Sums of squares for the gap of a 5-state chain with a matrix-product ground state

On an infinite chain with the states |0⟩, |1⟩, |2⟩, |3⟩, |4⟩, Ω has amplitudes ⋯A(s₁)A(s₂)⋯, where
A(0) = [[0,2,0], [0,0,2], [2,0,0]]
A(1) = [[0,1,0], [0,0,−2], [−1,0,0]]
A(2) = [[0,1,0], [0,0,−1], [1,0,0]]
A(3) = [[2,0,0], [0,1,0], [0,0,−2]]
A(4) = [[0,0,1], [1,0,0], [0,1,0]]
In H = Σhᵢ, each h = 3P₁ + 2P₂ + P₃ acts on 2 adjacent sites. The P's project on the spans of these vectors:
P₁: |02⟩ − |11⟩ − |20⟩ − |43⟩; |01⟩ − |10⟩ − |21⟩ + |34⟩ − |43⟩; |01⟩ − |11⟩ − |12⟩ − |20⟩ − |21⟩ − |22⟩; |02⟩ + |10⟩ + |11⟩ − |12⟩ − |21⟩ + |22⟩; |02⟩ + |10⟩ + |11⟩ + |20⟩ + |21⟩ + |34⟩; |02⟩ + |11⟩ + |12⟩ + |20⟩ − |21⟩ − |22⟩; |00⟩ + |01⟩ − |02⟩ + |12⟩ − |20⟩ + |22⟩ + |34⟩; |01⟩ − |11⟩ + 2|34⟩ + |43⟩
P₂: |30⟩ + |31⟩ − 2|32⟩ − 2|44⟩; |03⟩ − 2|23⟩ + |30⟩ − |31⟩ − 2|32⟩ + 2|44⟩; |03⟩ + 3|13⟩ − |23⟩ − |30⟩ + |31⟩ − 2|44⟩; 2|03⟩ − |13⟩ + |23⟩ + |30⟩ − 4|31⟩
P₃: |04⟩ − |40⟩; |04⟩ + |14⟩ − |33⟩ + |40⟩ − |42⟩; |14⟩ − |24⟩ + |33⟩ + 2|41⟩ − 2|42⟩; |14⟩ − 5|24⟩ + |33⟩ − |40⟩ − 2|41⟩
Bound the bulk gap Δ.

All bounds are rounded outwards (lower ones down, upper ones up). The percentage after “at least” comes from the printed bounds, and is rounded down.

The entries of A(s₁)A(s₂) give the 2-site states that occur in Ω:
(1,1): 2|04⟩ + |14⟩ + |24⟩ + 4|33⟩ + 2|40⟩ − |41⟩ + |42⟩
(1,2): 2|03⟩ + |13⟩ + |23⟩ + 4|30⟩ + 2|31⟩ + 2|32⟩ + |44⟩
(1,3): 4|00⟩ − 4|01⟩ − 2|02⟩ + 2|10⟩ − 2|11⟩ − |12⟩ + 2|20⟩ − 2|21⟩ − |22⟩ + 2|34⟩ − 2|43⟩
(2,1): 4|00⟩ − 2|01⟩ + 2|02⟩ − 4|10⟩ + 2|11⟩ − 2|12⟩ − 2|20⟩ + |21⟩ − |22⟩ + |34⟩ + 2|43⟩
(2,2): 2|04⟩ − 2|14⟩ − |24⟩ + |33⟩ + 2|40⟩ + |41⟩ + |42⟩
(2,3): −4|03⟩ + 4|13⟩ + 2|23⟩ + 2|30⟩ − 2|31⟩ − |32⟩ + |44⟩
(3,1): 4|03⟩ − 2|13⟩ + 2|23⟩ − 4|30⟩ + 2|31⟩ − 2|32⟩ + |44⟩
(3,2): 4|00⟩ + 2|01⟩ + 2|02⟩ − 2|10⟩ − |11⟩ − |12⟩ + 2|20⟩ + |21⟩ + |22⟩ − 2|34⟩ + |43⟩
(3,3): 2|04⟩ − |14⟩ + |24⟩ + 4|33⟩ + 2|40⟩ − 2|41⟩ − |42⟩
They span 9 of 25 dimensions. Products of length 2 span all 3×3 matrices and 3 sites have exactly 9 zero-energy states. So on any longer stretch those differ only by their end indices, and Ω is the infinite chain's only one.

The transfer map E(X) = ΣA(s)XA(s)ᵀ is [[4,6,1], [1,1,9], [6,1,4]] on X₁₁,X₂₂,X₃₃ and [[2,1,1], [1,−2,5], [4,1,−4]] on X₁₂,X₂₃,X₃₁ (likewise transposed). From (x − 11)(x² + 2x + 25)(x³ + 4x² − 14x − 39)² = 0 its top eigenvalue is λ = 11, with left eigenvector L = diag(61, 43, 64) and right R = diag(1, 1, 1). The next in modulus is −5.25, so the correlation length is 1.35.

One site has density matrix [[672,−178,164,0,0], [−178,297,83,0,0], [164,83,168,0,0], [0,0,0,543,0], [0,0,0,0,168]]/1848. A single mode Σₓe^(ikx)(Oₓ − ⟨O⟩)Ω is orthogonal to Ω, so Δ is at most its energy f/S, where f and S are the Fourier sums over all x of ⟨O₀†HOₓ⟩ and of the connected Cₓ = ⟨O₀†Oₓ⟩. Cₓ and S come from unrounded values. The 9 best distinct bounds from the |s⟩⟨t|, with k the best multiple of π/2 or π/3 for each O:
O | ⟨O⟩ | C₀, C₁, C₂ | f | k | S | Δ ≤
|0⟩⟨1| | −89/924 | 0.151, −0.0290, −0.00989 | 0.257 − 0.0258 cos k | 2π/3 | 0.207 | 1.31
|0⟩⟨2| | 41/462 | 0.0830, −0.0157, −0.00612 | 0.144 − 0.00374 cos k | 2π/3 | 0.114 | 1.28
|0⟩⟨3| | 0 | 181/616, −10/231, 0.0296 | 0.4599 + 0.07284 cos k | π | 0.4853 | 0.798
|0⟩⟨4| | 0 | 1/11, 4/121, 0.00971 | 0.14141 + 0.019180 cos k | 0 | 0.18457 | 0.871
|3⟩⟨0| | 0 | 4/11, −10/231, 0.0296 | 0.5805 + 0.05780 cos k | π | 0.5551 | 0.942
|3⟩⟨1| | 0 | 9/56, −0.0235, 0.0179 | 0.264 − 0.0189 cos k | π | 0.273 | 1.04
|3⟩⟨2| | 0 | 1/11, −5/462, 0.00307 | 0.145 − 0.0379 cos k | 0 | 0.0742 | 1.45
|3⟩⟨3| | 181/616 | 0.207, 0.0142, −0.00314 | 0.377 − 0.0851 cos k | 0 | 0.227 | 1.29
|3⟩⟨4| | 0 | 1/11, −13/924, 0.0156 | 0.1488 + 0.02877 cos k | π | 0.1851 | 0.649
Optimizing a plane wave of one tensor B that replaces the A's on 1, 2, 3 sites (36, 180, 900 parameters, 8 s) gives Δ ≤ 0.172, 0.139, 0.132 at k = π.

Lower bounds. Let εₘ be the least nonzero level of m consecutive terms with open ends. Terms more than 1 apart commute, so their products are ≥ 0, and ‖h‖ ≤ 3. Squaring the block and adding its translates, as Knabe did, then gives Δ ≥ (mεₘ − 3)/(m − 1), which no length below makes positive. More flexibly, a semidefinite program makes Σᵢⱼhᵢhⱼ/(m − |i − j|) − γΣhᵢ/m + Y⊗1 − 1⊗Y ≥ 0 on the block, where Y acts on the excited states of m − 1 terms, within each class of strings that they connect. Over all translates Y cancels and only distant products are missing, so H² ≥ γH and Δ ≥ γ.
m | largest matrix | εₘ ≥ | unknowns in Y | γ | seconds
2 | 47 | 0.1474 | 56 | fails (≈ −1.3) | 0.08
3 | 219 | 0.1445 | 2322 | fails (≈ −0.041) | 7

So Δ ≤ 0.132, and none of these lower bounds is positive. The level ε₃ exceeds Δ by at least 9.4%. A ring of 6 sites has gap 0.126 (uncertified).